Boundary terms in a cluster bound for the ionic t–V model on the rectangular lattice at n = 5/6

Spinless fermions move on an infinite two-dimensional lattice with sites A and B in each cell. Each cell's bonds, with the far end's cell offset in brackets, are of two types:
  α (chains): A–B, B–A(1,1), with t = 1, V = 6
  β (between chains): B–A(1,0), B–A(0,1), with t = 0.5, V = 3
Each site has four bonds.

  H = Σ_bonds [−t T_ij + V n_i n_j] + Σ_sites ε n_i,

with T_ij = c†_i c_j + h.c. and n_i = c†_i c_i. Here ε = −0.5 on A; ε = 0.5 on B. There are n = 5/6 fermions per site, or 5/3 per cell, and e is the ground-state energy per site.

Take the cluster A00 B00 A01 B01 A10 B10 A11 B11, with sites numbered 1 to 8 in that order. Sites are named by position, so B10 is site B of cell (1,0). Which equalities between the means of equivalent operators raise its lower bound on e most, starting from equal weights?

Bounds are rounded outwards (lower ones down, upper ones up). Gaps and percentages come from the printed numbers.

Averaging a ground state over the lattice's symmetries keeps its energy and gives equivalent terms equal means. So if a cluster operator h has the same total coefficient, for each type of term, as one cell of H − μ Σ n_i, then 2e − (5/3)μ = ⟨h⟩, which is at least the lowest level λ of h over all sectors of particle number. Each bound has its own best μ, and a cluster's means refer to a mixture of the lowest states of h with the right density. The cluster has the bonds α 12 27 34 56 78, β 23 25 47 67. Equal weights give
  h = −0.4(T_12 + T_27 + T_34 + T_56 + T_78) − 0.25(T_23 + T_25 + T_47 + T_67) + 2.4(n_1 n_2 + n_2 n_7 + n_3 n_4 + n_5 n_6 + n_7 n_8) + 1.5(n_2 n_3 + n_2 n_5 + n_4 n_7 + n_6 n_7) − 0.125(n_1 + n_3 + n_5 + n_7) + 0.125(n_2 + n_4 + n_6 + n_8) − μ[0.25(n_1 + n_2 + n_3 + n_4 + n_5 + n_6 + n_7 + n_8)],
and e ≥ 3.9984 at μ ≈ 20.71. The largest sector has 70 states. Some of the means that should agree are (uncertified)
  n_1 0.994, n_3 0.994, n_7 0.459;
  n_2 0.255, n_4 0.990, n_8 0.993;
  T_12 0.131, T_27 0.631, T_34 0.003, T_78 0.116;
  n_1 n_2 0.249, n_2 n_7 0.009, n_3 n_4 0.983, n_7 n_8 0.452;
  n_2 n_3 0.249, n_4 n_7 0.448.

Upper bounds come from trial states. Uncorrelated sites, filled at random so as to minimize just the on-site terms, have energy 71/12. A Hartree–Fock state in a tripled cell (densities that differ by up to 0.41 on equivalent sites) gives e ≤ 5.6819. Separate strips holding 5/6 of the bonds, in matrix-product states of bond dimension 120, give e ≤ 5.6800. A gap is the distance from a lower bound to 5.6800, relative to the energy 71/12 − 5.6800 ≈ 0.2367 gained over the uncorrelated sites.

If operators F and G are equivalent in the lattice, a multiple of F − G may be added to h, and the best one forces ⟨F⟩ = ⟨G⟩. Below, operators are averaged over the permutations generated by (3 5)(4 6). For the five types of operator whose means disagree most, among simple ones on up to three orbitals, imposing just the most violated relation gives
  n_3 n_4 − n_2 n_7, with mean 0.974: e ≥ 5.1003;
  n_8 − n_2, with mean 0.738: e ≥ 4.4217;
  n_4 n_8 − n_2 n_4, with mean 0.729: e ≥ 4.3826;
  n_3 n_4 n_8 − n_1 n_2 n_4, with mean 0.728: e ≥ 4.2841;
  n_4 n_6 n_8 − n_2 n_4 n_6, with mean 0.719: e ≥ 4.3576.
Each step below makes such trials and keeps the best, reoptimizing all coefficients. An arrow is a translation, and ~ another symmetry.
step | F | G | their sites | ⟨F⟩, ⟨G⟩ before | both after | lower bound | its rise as a share of the starting gap
1 | n_3 n_4 | n_2 n_7 | A01 B01 ~ B00 A11 | 0.983, 0.009 | 0.557 | 5.1003 | 66%
2 | n_8 T_34 | n_4 T_12 | B11 A01 B01 ~ B01 A00 B00 | 0.422, 0.052 | 0.167 | 5.2004 | 6.0%
3 | n_8 | n_2 | B11 → B00 | 0.998, 0.697 | 0.961 | 5.3235 | 7.3%
4 | n_1 n_2 n_3 | n_3 n_4 n_7 | A00 B00 A01 ~ A01 B01 A11 | 0.870, 0.221 | 0.493 | 5.4591 | 8.1%
5 | n_1 | n_3 | A00 → A01 | 0.950, 0.723 | 0.865 | 5.5505 | 5.4%
6 | n_2 T_34 | n_4 T_27 | B00 A01 B01 ~ B01 B00 A11 | 0.305, 0.259 | 0.290 | 5.5571 | 0.4%
7 | n_3 n_5 n_7 | n_1 n_3 n_5 | A01 A10 A11 ~ A00 A01 A10 | 0.627, 0.612 | 0.639 | 5.5593 | 0.1%
8 | n_4 T_23 | n_8 T_47 | B01 B00 A01 ~ B11 B01 A11 | 0.266, 0.236 | 0.251 | 5.5604 | 0.1%
9 | n_4 n_6 n_8 | n_2 n_4 n_6 | B01 B10 B11 ~ B00 B01 B10 | 0.494, 0.470 | 0.473 | 5.5607 | 0.02%
10 | n_3 T_12 | n_7 T_34 | A01 A00 B00 ~ A11 A01 B01 | 0.300, 0.290 | 0.294 | 5.5610 | 0.02%
11 | n_1 T_27 | n_7 T_12 | A00 B00 A11 ~ A11 A00 B00 | 0.304, 0.291 | 0.302 | 5.5622 | 0.1%
12 | n_2 T_14 | n_4 T_38 | B00 A00 B01 ~ B01 A01 B11 | 0.214, 0.202 | 0.207 | 5.5623 | 0.01%
13 | T_34 | T_27 | A01 B01 ~ B00 A11 | 0.307, 0.303 | 0.308 | 5.5631 | 0.05%
14 | n_1 T_34 | n_3 T_78 | A00 A01 B01 ~ A01 A11 B11 | 0.286, 0.280 | 0.284 | 5.5633 | 0.01%
15 | n_4 T_26 | n_4 T_68 | B01 B00 B10 ~ B01 B10 B11 | −0.241, −0.250 | −0.243 | 5.5635 | 0.01%

Steps 2, 4, 6, 7, 8, 9, 10, 11, 12, 14 and 15 bring in operators that h did not contain. Rounded to three decimals, the final certificate, at μ = 19.107, adds to h
  3.089(n_3 n_4 − n_2 n_7) + 0.103(n_8 T_34 − n_4 T_12) + 2.111(n_8 − n_2) + 1.53(n_1 n_2 n_3 − n_3 n_4 n_7) + 1.179(n_1 − n_3) + 0.207(n_2 T_34 − n_4 T_27) + 0.279(n_3 n_5 n_7 − n_1 n_3 n_5) + 0.122(n_4 T_23 − n_8 T_47) + 0.169(n_4 n_6 n_8 − n_2 n_4 n_6) + 1.032(n_3 T_12 − n_7 T_34) + 0.954(n_1 T_27 − n_7 T_12) + 0.044(n_2 T_14 − n_4 T_38) + 1.064(T_34 − T_27) + 0.152(n_1 T_34 − n_3 T_78) + 0.105(n_4 T_26 − n_4 T_68).
With 0, 1, 2, … fermions the lowest levels are about 0.00, −7.66, −13.04, −17.15, −20.63, −20.719, −20.719, −20.718, −20.21. The proved minimum gives e ≥ [−20.7186 + 19.107 × 5/3]/2 = 5.5632. A separate certificate, not shown, has less rounded coefficients, and its own minimum over all particle numbers gives 5.5635.

Optimizing the weights of H's terms imposes 12 relations and gives 5.5643. Whole families add to that:
family | more relations | lower bound | share of that gap closed
+ n_k T_ij | 26 | 5.5653 | 0.9%
+ T_ij | 3 | 5.5645 | 0.2%
+ the families on up to two orbitals together | 6 | 5.5645 | 0.2%
+ the families on up to three orbitals together | 40 | 5.5655 | 1.0%
The single families' largest mismatches at the optimized weights are n_3 T_57 −0.166 against n_3 T_15 −0.173; T_37 −0.188 against T_13 −0.195.
The families n_k n_i n_j and n_i n_j, with eleven relations in all, gain next to nothing alone and have no row. The last row took 0.6 s from a warm start, and the 15 chosen relations reach 99.9% of its gain over their starting point.

The gap 0.1145 of the best bound splits among the terms of H by the difference of their uncertified means:
term | coefficient per site | mean in the bound | in the best trial state | part of the gap
n_i on A | −0.25 | 0.8654 | 0.8775 | −0.003
n_i on B | 0.25 | 0.8013 | 0.7892 | −0.003
T_ij on α bonds | −1 | 0.3114 | 0.2652 | 0.046
n_i n_j on α bonds | 6 | 0.6668 | 0.6678 | 0.006
T_ij on β bonds | −0.5 | 0.2392 | 0.1458 | 0.047
n_i n_j on β bonds | 3 | 0.6705 | 0.6778 | 0.022

Result: 5.5655 ≤ e ≤ 5.6800, a gap of 48%. The lower bound comes from adding the families on up to three orbitals together, by a separate certificate that is not shown.